Moment hierarchy for the mixed-spin (1/2, 1) Heisenberg model on the dice lattice

Spins 1/2 (A sites) and 1 (B sites) sit on the infinite dice lattice (the dual of the tiling 3.6.3.6). Its 2D cell has three sites (A, B1, B2), and B1(1,0) is B1 shifted by (1,0) cells. Each cell's six bonds are equivalent, with J = 1: A–B1, A–B1(1,0), A–B1(0,1), A–B2, A–B2(−1,0), A–B2(0,−1).
H = Σ J Sᵢ·Sⱼ counts each bond once, with ħ = 1. Bound the ground-state energy per site, e.

Bounds and proved ranges are rounded outwards (lower ends down, upper ends up), and a tiny safety margin can shift even round values. Gaps and percentages come from the printed numbers.

Let c be the mean of ⟨S·S⟩ over the bonds. Then e = 2c. Squares give a first bound. Their four-spin terms cancel by S×S = iS, and an unbonded pair is given its extreme S·S.
Let S be A's spin, and L the sum over B1, B1(1,0), B1(0,1), B2, B2(−1,0), B2(0,−1). For U = −7S − 0.5 L + iS×L and V = 3.5 + S·L,
  0 ≤ U†·U + V² = 49 + 26S·L + L².
On average S·L = 6c and L² ≤ 42, so 156c ≥ −91.
Multiplying by 1/78 gives e ≥ −1.1667.

Any state bounds e from above. These repeat a unit along the given cell vectors, perhaps with commuting or disjoint gates on top, so that interval arithmetic can evaluate them on the infinite lattice.
optimized unit | repeated by | e ≤
three unentangled spins | (1,0) (0,1) | −1 + 10⁻⁶
three spins with 6 commuting gates exp(−iθSᶻSᶻ), one a bond, in local axes | (1,0) (0,1) | −1.1420
one 11-site and one 10-site cluster | (3,−4) (1,1) | −1.0974
one 11-site and one 1-site cluster joined by three 3-site gates | (2,0) (0,2) | −1.1378

The matrix ⟨P†Q⟩ over any list of operators is positive semidefinite in every state. A ground state averaged over symmetries keeps its energy, so entries can be equated under translations and 12 point operations, and many vanish or coincide by spin symmetries and time reversal. Optimizing over the remaining entries, or moments, is a semidefinite program, whose dual certificate is verified in interval arithmetic. Lists are centred on A and B1, with 1 included, and reach is the sum of an operator's sites' distances from the centre, in bonds. For example, with A, B1, B2 as sites 0 to 2, the matrix's real part, summed over components, includes
P \ Q | S₀ | S₁ | S₂ | iS₀×S₁ | iS₀×S₂
S₀ | 3/4 | c | c | −c | −c
S₁ | c | 2 | ⟨S₁·S₂⟩ | c | 0
S₂ | c | ⟨S₁·S₂⟩ | 2 | 0 | c
iS₀×S₁ | −c | c | 0 | 1 − (1/2)c | (1/2)⟨S₁·S₂⟩
iS₀×S₂ | −c | 0 | c | (1/2)⟨S₁·S₂⟩ | 1 − (1/2)c

rung | operators added (how many at each centre) | moments | e ≥ | relative gap to −1.1420 | seconds
1 | Sᵢ to reach 1 (7+4) | 5 | −2.4495 | 114% | <0.1
2 | Sᵢ to reach 6 (91+100) | 75 | −2.4495 | 114% | 0.2
3 | Sᵢ·Sⱼ on bonds to reach 7 (72+72) | 156 | −1.5001 | 31% | 0.3
4 | Sᵢ×Sⱼ on bonds to reach 7 (72+72) | 315 | −1.2669 | 11% | 1
5 | rank-2 SᵢSⱼ on bonds to reach 7 (72+72) | 315 | −1.2669 | 11% | 1
6 | products of spins two steps apart to reach 2 (63+45) | 720 | −1.1561 | 1.2% | 2
7 | three-spin products to reach 3 (108+72) | 1331 | −1.1540 | 1.1% | 5
8 | Sᵢ to reach 7 (133+121); Sᵢ·Sⱼ on bonds to reach 15 (288+288); Sᵢ×Sⱼ on bonds to reach 9 (114+111); rank-2 SᵢSⱼ on bonds to reach 15 (288+288); products of spins two steps apart to reach 6 (387+405); three-spin products to reach 5 (156+204) | 5842 | −1.1533 | 0.99% | 220
Rank 2 is the symmetric traceless part of the tensor product, and pairs two steps apart get all three products. Three-spin products live on connected triples, as Sᵢ(Sⱼ·Sₖ) and Sᵢ·(Sⱼ×Sₖ). The levels of a six-arm star require 6c ≥ −3.5, but rungs 1, 2, 3, 4 and 5 have −7.349, −7.349, −4.500, −3.801 and −3.801. Rung 6 has −3.468.

Starting from rung 7's −1.1540, each group of operators is either dropped or extended by one shell, and the extensions' gains were used to choose rung 8:
operators | e ≥ if dropped | next reach (how many) | moments | e ≥ if extended
Sᵢ | −1.1573 | 7 (133+121) | 1530 | −1.1540
Sᵢ·Sⱼ on bonds | −1.1541 | 9 (114+111) | 1441 | −1.1540
Sᵢ×Sⱼ on bonds | −1.1638 | 9 (114+111) | 1549 | −1.1539
rank-2 SᵢSⱼ on bonds | −1.1540 | 9 (114+111) | 1659 | −1.1540
products of spins two steps apart | −1.1555 | 4 (207+180) | 1862 | −1.1535
three-spin products | −1.1561 | 4 (132+84) | 1498 | −1.1539
Dropping Sᵢ×Sⱼ on bonds costs most, 0.0098 or 82% of that rung's gap. Of the extensions that were run, that of products of spins two steps apart gains most, 0.0005 or 4.2% of that rung's gap. Adding Sᵢ·Sⱼ on bonds gained 0.9494 at first, but only 0.0001 of that is lost by dropping them now.

Rung 8 raises the −1.1667 worked out above to −1.1533, with a separate certificate that isn't printed. So −1.1533 ≤ e ≤ −1.1420, which is 0.1420 to 0.1533 below the unentangled state's −1. Quantum Monte Carlo on 972 sites at temperature 1/20 gives an uncertified −1.1508 ± 0.0002, 22% of the way from the lower bound to the upper. Minimizing and maximizing a mean under rung 7 and e ≤ −1.1420 bounds it too.
symmetry-averaged mean | rung 8, uncertified | proved range
S·S on A–A(1,0) (2 steps) | 0.211 | 0.179 to 0.234
S·S on A–B1(1,1) (3 steps) | −0.431 | −0.495 to −0.360
S·S on A–B1(−1,0) (3 steps) | −0.427 | −0.484 to −0.356
S·S on A–A(1,1) (4 steps) | 0.191 | 0.128 to 0.244
S·S on A–A(2,0) (4 steps) | 0.190 | 0.120 to 0.248